Bazley's bounds for two particles on a sphere, with inverse-quartic repulsion

Two spin-½ fermions on the surface of a sphere in ℝ³ have H = −½(∇₁² + ∇₂²) + V, with V = 2/r⁴ along the chord r, for unit radius. E is the lowest level of symmetry ³P°, whose states are functions of r times z₁ − z₂.

Bounds are rounded outwards (lower ones down, upper ones up). Gaps come from the printed numbers.

Write the state as f(r) times the free state with orbital momenta 0 and 1. On f, H = 1 + K + V, and means ⟨…⟩ have the weight r³ on [0, 2]. Here Krᵏ = ¼k(k + 4) rᵏ − k(k + 2) rᵏ⁻², so Kr² = −8 + 3r². ⟨Krᵏ⟩ = 0 gives ⟨r²⟩ = 8/3, ⟨r⁴⟩ = 8, ⟨r⁶⟩ = 128/5 and ⟨r⁸⟩ = 256/3.

K has eigenfunctions f₀ = 1 and f₁ = 1 − (3/8)r², at 0 and 3, and ⟨f₁²⟩ = ⟨1 − (3/4)r² + (9/64)r⁴⟩ = 1 − 2 + 9/8 = 1/8. If P projects on the first n, Schwarz's inequality gives Bazley's V ≥ P(PV⁻¹P)⁻¹P. K plus this smaller operator is an n × n matrix with all other levels untouched, so its levels are lower bounds. V⁻¹ = r⁴/2 needs
⟨f₀|r⁴|f₀⟩ = ⟨r⁴⟩ = 8
⟨f₀|r⁴|f₁⟩ = ⟨r⁴ − (3/8)r⁶⟩ = 8 − 48/5 = −8/5
⟨f₁|r⁴|f₁⟩ = ⟨r⁴ − (3/4)r⁶ + (9/64)r⁸⟩ = 8 − 96/5 + 12 = 4/5.
Normalized, V⁻¹ ≈ [[4.000, −2.263], [−2.263, 3.200]], which is inverted before rounding.
n = 1 gives the level 2/8 ≈ 0.250 < 3, so E − 1 ≥ 0.250.
For n = 2, inverting and adding K gives [[0.4167, 0.2946], [0.2946, 3.5208]], with lowest eigenvalue 1.96875 − √(1.55205² + 0.2946²) ≈ 0.389 < 8, so E − 1 ≥ 0.388.

Against the weight's r³, ⟨r⁻⁴⟩ diverges, so first-order theory gives no upper bound. Here are the bounds on E − 1, with gaps relative to V's shift of this level, about 0.479.
n | lower | below the final upper bound
1 | 0.250 | 48%
2 | 0.388 | 19%
4 | 0.468 | 2.3%
8 | 0.47893 | 0.023%
16 | 0.479028 | 0.0030%
32 | 0.479042400 | 1.1×10⁻⁵%
The last step divides the gap by 0.0030/(1.1×10⁻⁵) ≈ 273. Inner projections and Rayleigh–Ritz on 24 powers of r, odd ones included and the trial ones starting at r (0.27 s), give 0.47904245060 ≤ E − 1 ≤ 0.47904245105. Altogether 1.47904245060 ≤ E ≤ 1.47904245105.